Delsarte–Yudin and Cohn–Woo three-point bounds for 35 particles on the sphere S⁶ with the Gaussian core exp(−2r²)

N = 35 classical particles lie on the unit sphere in ℝ⁷, and r is the chord between two. The energy E sums exp(−2r²) over all 595 pairs, and E₀ is its minimum.

Bounds are rounded outwards (lower ones down, upper ones up). The percentages that pairs and triples leave or close come from the printed bounds.

With t = x·y = 1 − r²/2, a pair has f(t) = exp(4t − 4). The zonal polynomials of S⁶ are P₁ = t, P₂ = (7t² − 1)/6, P₃ = (3t³ − t)/2, P₄ = (33t⁴ − 18t² + 1)/16, … By the addition theorem, each structure factor S_k = 1 + (2/35) Σ_pairs P_k(t) is a sum of squares. For h = Σ c_k P_k,
E = 612.5 c₀ − 17.5 h(1) + Σ_pairs (f − h) + 17.5 Σ_(k≥1) c_k S_k,
so E₀ ≥ 612.5 c₀ − 17.5 h(1) if h ≤ f and c₁, c₂, … ≥ 0.

Where should h touch f? The uniform moments are ⟨t^j⟩ = 0, 1/7, 0, 1/21, … If S₁ to S_m vanished, a particle's 34 partners would have Σ t^j = 35⟨t^j⟩ − 1 = −1, 4, −1, 2/3, … up to j = m. Rule m, the Gauss or Radau quadrature for these sums, puts w partners at each root t of a polynomial. As f's derivatives are nonnegative, its Hermite interpolant there is an h ≤ f. Each has c_k ≥ 0, and proves E₀ ≥ 17.5 Σ w f. The last column is the rule's own 1 + Σ w P_(m+1)(t), which no real configuration can make negative. All entries are calculated from the unrounded t and w.
m | polynomial | t (w) | f(t) | lower bound | S_(m+1)
1 | 34t + 1 | −1/34 (34) | 0.01628 | 9.68 | −4.6
2 | (t + 1)(11t − 1) | −1 (3.75), 1/11 (30.25) | 0.0003355, 0.02635 | 13.96 | −4.1
3 | 9t² + 2t − 1 | −0.462 (13.05), 0.240 (20.95) | 0.002880, 0.04788 | 18.215 | 0
The rule for m = 4 is the same. Rule 3 has S₅ = 2.2, S₆ = 1.7, S₇ = 0.19, S₈ = 0.75, S₉ = 1.3, and nothing negative up to k = 16, so by duality those degrees add nothing.

For an explicit h of degree 3, round the nodes to −0.45, −0.45, 0.25, 0.25 (doubled where h is tangent). Calculated unrounded and shown to 6 decimals, f's divided differences are
order 0: 0.003028, 0.003028, 0.049787, 0.049787
order 1: 0.01211, 0.066799, 0.199148
order 2: 0.078127, 0.18907
order 3: 0.15849
h = 0.003028 + 0.01211(t + 0.45) + 0.078127(t + 0.45)² + 0.15849(t + 0.45)²(t − 0.25)
= 0.016274 + 0.078859t + 0.181145t² + 0.15849t³
= 0.042152 + 0.131689 P₁ + 0.155268 P₂ + 0.10566 P₃.
Here f − h = (t + 0.45)²(t − 0.25)² f⁽⁴⁾(ξ)/24 ≥ 0, h(1) = 0.43477 and E₀ ≥ 18.20.

Could real particles follow rule 3? Call its shells A, B. The polynomials ℓ_a = Σ ℓ_ak P_k that are 1 on shell a and 0 on the others are 0.3419 − 1.423 P₁, 0.6581 + 1.423 P₁. Sums of their products would be uniform averages, so a pair in shell c, at t, would carry 35 Σ ℓ_ak ℓ_bk P_k(t)/n_k − ℓ_a(1)δ_bc − ℓ_b(1)δ_ac triangles with the other sides a and b, where n_k = 1, 7 counts harmonics. The table uses the unrounded t and ℓ.
ab on c | Gram determinant | count
AA on A | 0.161 | 1.571
AB on A | 0.617 | 10.476
BB on A | 0.617 | 10.476
AA on B | 0.617 | 6.524
AB on B | 0.617 | 6.524
BB on B | 0.855 | 13.429
The counts aren't all integers. About one particle, each of its B partners would see others at azimuthal cosines −0.552 (×6.524), 0.194 (×13.429), so (from the unrounded values) their structure factors on S⁵ would start 0, 0, 0, 0.72, 2.29, 1.03.

For three distinct particles x, y, z let u = x·y, v = x·z, p = y·z − uv and q = (1 − u²)(1 − v²). The zonal polynomials of the azimuths about x become Q₀ = 1, Q₁ = p, Q₂ = (6p² − q)/5, Q₃ = (8p³ − 3pq)/5, Q₄ = (80p⁴ − 48p²q + 3q²)/35, Q₅ = (24p⁵ − 20p³q + 3pq²)/7, … Averaged over triples, M_k[i, j] = 33⟨u^i v^j Q_k⟩ + ⟨u^(i+j) (1 − u²)^k⟩ is positive semidefinite, by the same addition theorem, and the Gram determinant requires q ≥ p². A semidefinite program adds this up to total degree D, and interval arithmetic verifies its bound.
D | moments | nearest shells t (w) with w > 0.06, uncertified | lower bound | seconds
6 | 22 | −0.46 (13), 0.24 (21) | no gain | 0.2
8 | 40 | −0.46 (13), 0.24 (21) | no gain | 0.3
10 | 66 | −0.46 (13), 0.24 (21) | no gain | 0.7
12 | 101 | −0.46 (13), 0.24 (21) | no gain | 1.7

The best of 1000 numerical descents has, numerically, 2 kinds of site (21 + 14). Its pairs lie at t = −0.522 (×84), −0.455 (×42), −2/5 (×105), 0.209 (×210), 0.237 (×42), 3/10 (×105), 0.307 (×7), where f = 0.002271, 0.002964, 0.003698, 0.04221, 0.04734, 0.06081, 0.06261 (at the unrounded t). Its verified energy gives 18.215 ≤ E₀ ≤ 18.381. Random positions average 30.46, so the correlation energy (the amount that the upper bound saves) is 12.08. Pairs alone leave 1.4% of the correlation energy. Triples close 0% of that at D = 6, 0% at D = 8, 0% at D = 10 and 0% at D = 12, leaving 1.4%.